A strict-correlation bound on the ground state of three electrons hopping on 5 sites of a simple cubic lattice

A finite lattice model has three spin-polarized electrons, at most one per site. The sites are A (1,0,0), B (1,1,0), C (0,2,0), D (1,2,0), E (1,1,1). The softened Coulomb pair energy 500/√(r² + 9) is rounded to w = 158, 151, 144, 139, 134 at squared distances r² = 1, 2, 3, 4, 5. A trap 47r² around B gives the rounded site energies v = A 47, B 0, C 94, D 47, E 47. With n_i counting the particles on site i, the Hamiltonian is Ĥ = T + Σ v_i n_i + W, where W is the total repulsion and T hops with amplitude −t = −20 along the bonds AB, BD, BE, CD. E₀ is its lowest eigenvalue.

Bounds are rounded outwards (lower ones down, upper ones up). Gaps come from the printed numbers.

The pair energies are
    B   C   D   E
A 158 134 139 151
B     151 158 158
C         158 144
D             151

Upper bounds. Without hopping, the best configuration (list of occupied sites) is ABD, with repulsion 158 + 139 + 158 = 455 and site energy 94, so E₀ ≤ 549. A trial vector from diagonalizing 10 states gives E₀ ≤ 523.6052, with ⟨n⟩ = A 0.84, B 0.70, C 0.16, D 0.77, E 0.52 (rounding makes them total 2.99). Gaps are relative to the 25.3948 that hopping gains.

Lower bounds. For any potential u, Ĥ = (T + Σ (v_i + u_i) n_i) + (W − Σ u_i n_i). The first part describes free fermions, and is at least the sum of its lowest filled levels, which are rounded down here. The second is classical, and is at least its minimum over the 10 configurations.
1. Take u = 0. The filled levels sum to −18.6324 + 41.5140 + 47.0000 = 69.8816. The classical minimum is 429, at ACE. So E₀ ≥ 498.8816 (gap 97%).
2. Take u = −v, which leaves bare hopping. The filled levels sum to −36.9552 − 15.3074 + 0.0000 = −52.2626. The classical minimum is 455 + 94 = 549, at ABD. So E₀ ≥ 496.7374 (gap 106%).
3. Take the mean field of the trial occupations, Σ_{j≠i} w_ij ⟨n_j⟩, rounded and shifted: u = (0, 43, 97, 13, 59). The filled levels sum to 16.0372 + 51.5604 + 72.3459 = 139.9435. The classical minimum is 453 − 199 = 254, at BCE. So E₀ ≥ 393.9435 (gap 511%).
4. Maximize over u, which is Kohn–Sham theory with the strictly correlated functional, and round: u = (14, 38, 0, 12, 24). The filled levels sum to 13.0185 + 53.4917 + 65.7326 = 132.2428. The classical minimum is 443 − 52 = 391, at ABC (tied with ABD, ABE, ACE, ADE and BCE). So E₀ ≥ 523.2428 (gap 1.4%).

Before u is rounded, mixtures of the free ground states and of the classical minima share one density, A 0.83, B 0.70, C 0.17, D 0.77, E 0.53 (uncertified). The determinant of the filled levels is itself a trial state, with energy at most 523.7. The gap of 0.3624 has two sources: the trial vector lies 0.0310 above step 4's sum of levels and 0.3314 above its classical minimum. Eight of the vector's likeliest configurations are
configuration | repulsion W | Σu | W − Σu above its minimum | probability
ABD | 158 + 139 + 158 = 455 | 64 | 0 | 0.3915
ADE | 139 + 151 + 151 = 441 | 50 | 0 | 0.2479
BDE | 158 + 158 + 151 = 467 | 74 | 2 | 0.1265
ABC | 158 + 134 + 151 = 443 | 52 | 0 | 0.0880
ABE | 158 + 151 + 158 = 467 | 76 | 0 | 0.0709
ACE | 134 + 151 + 144 = 429 | 38 | 0 | 0.0424
BCE | 151 + 158 + 144 = 453 | 62 | 0 | 0.0280
ACD | 134 + 139 + 158 = 431 | 26 | 14 | 0.0041

Changing the hopping, with u optimized anew and each gap relative to that hopping's gain:
t | E₀ ≥, with u = 0 | E₀ ≥, best u | E₀ ≤ | gap
3 | 522.2 | 548.45962 | 548.46111 | 0.28%
10 | 515.7 | 542.231 | 542.354 | 1.9%
20 | 498.8 | 523.2428 | 523.6052 | 1.4%
30 | 477.7 | 500.103 | 500.571 | 0.97%
100 | 304.0 | 321.98 | 322.71 | 0.32%
300 | −215.5 | −199.18 | −198.31 | 0.12%